Delsarte–Yudin bounds for 21 particles on the sphere S⁴ with the flat-topped repulsion exp(−(r/1.5)³)

N = 21 classical particles lie on the unit sphere in ℝ⁵, and r is the chord between two. The energy E sums exp(−(r/1.5)³) over all 210 pairs, and E₀ is its minimum. Particles may coincide.

Bounds, including those on the energy's second difference in N, are rounded outwards (lower ones down, upper ones up). Gaps and the slack on the trial come from the printed bounds.

Write exp(−(r/1.5)³) as f(t), with t = x·y = 1 − r²/2. The zonal polynomials of S⁴ are P₁ = t, P₂ = (5t² − 1)/4, P₃ = (7t³ − 3t)/4, P₄ = (21t⁴ − 14t² + 1)/8, P₅ = (33t⁵ − 30t³ + 5t)/8, … By the addition theorem, each structure factor S_k = 1 + (2/21) Σ_pairs P_k(t) is a sum of squares. For h = Σ c_k P_k,
E = 220.5 c₀ − 10.5 h(1) + Σ_pairs (f − h) + 10.5 Σ_(k≥1) c_k S_k,
so E₀ ≥ 220.5 c₀ − 10.5 h(1) if h ≤ f and c₁, c₂, … ≥ 0. Numerically f = 0.467 + 0.514 P₁ + 0.119 P₂ − 0.0477 P₃ − 0.0347 P₄ − 0.0101 P₅ − 0.00272 P₆ + … The negative P₃ term rules out h = f.

Linear programs find h, and interval arithmetic proves h ≤ f. The dual optimum (uncertified) gives a particle w partners at each contact point t, and its first negative S_k shows the least degree worth trying next.
degree | t (w) with w ≥ 0.01 | f(t) | lower bound | next S_k ≤ −0.002 (k ≤ 20) | seconds
1 | −0.05 (20) | 0.406 | 85.23 | S₂ = −3.9 | 0.02
2 | −0.2 (17.5), 1 (2.5) | 0.332, 1 | 87.314 | – | 0.04

The best of 300 descents puts the particles on 6 sites, to within r = 0.02: 3 sites holding 4 and 3 sites holding 3. Pairs of sites lie at t = −0.263 (×3), −0.198 (×9), −0.129 (×3). Its S_k start 0.0042, 0.17, 6.0, 4.5, 1.9, 3.5. Its verified energy gives 87.314 ≤ E₀ ≤ 87.495. Random positions average 97.98, so the correlation energy (the amount that the upper bound saves) is 10.49. Relative to the correlation energy, the gap is 22% at degree 1 and 1.7% at 2.

A short certificate is exactly
h = 0.44359 + 0.4906 P₁ + 0.0658 P₂,
with h ≤ f proved on 18 subintervals. It has h(1) = 0.99999 against f(1) = 1, so E₀ ≥ 87.311. Its slack on the trial is 0.184. From unrounded values, the S_k supply 74.1% of that, including S₁ (11.7%) and S₂ (62.4%). The table shares out the rest, assigning the trial's pairs to the nearest local minimum of f − h.
t | P₁, P₂ | f | h | pairs | share of slack
−0.2 | −0.2, −0.2 | 0.33232 | 0.33231 | 183 | 25.8%
1 | 1, 1 | 1.00000 | 0.99999 | 27 | 0.1%

The same h gives E₀ ≥ 0.221795N² − 0.499995N for every N.
N | lower | trial's sites × occupancy | upper
19 | 70.568 | 1×4 + 5×3 | 70.683
20 | 78.718 | 2×4 + 4×3 | 78.890
21 | 87.311 | 3×4 + 3×3 | 87.495
22 | 96.348 | 4×4 + 2×3 | 96.505
23 | 105.8296 | 5×4 + 1×3 | 105.9237
With the best bounds for 21, this puts E₀(22) − 2E₀(21) + E₀(20) between 0.07 and 0.77.

Must particles come close? If all pairs have r ≥ r₀, h ≤ f is only needed there, and degree 20 gives E ≥ 87.334 for r₀ = 0.05, E ≥ 87.393 for r₀ = 0.1 and E ≥ 87.605 for r₀ = 0.2. The last exceeds the upper bound, so every ground state has a pair with r < 0.2.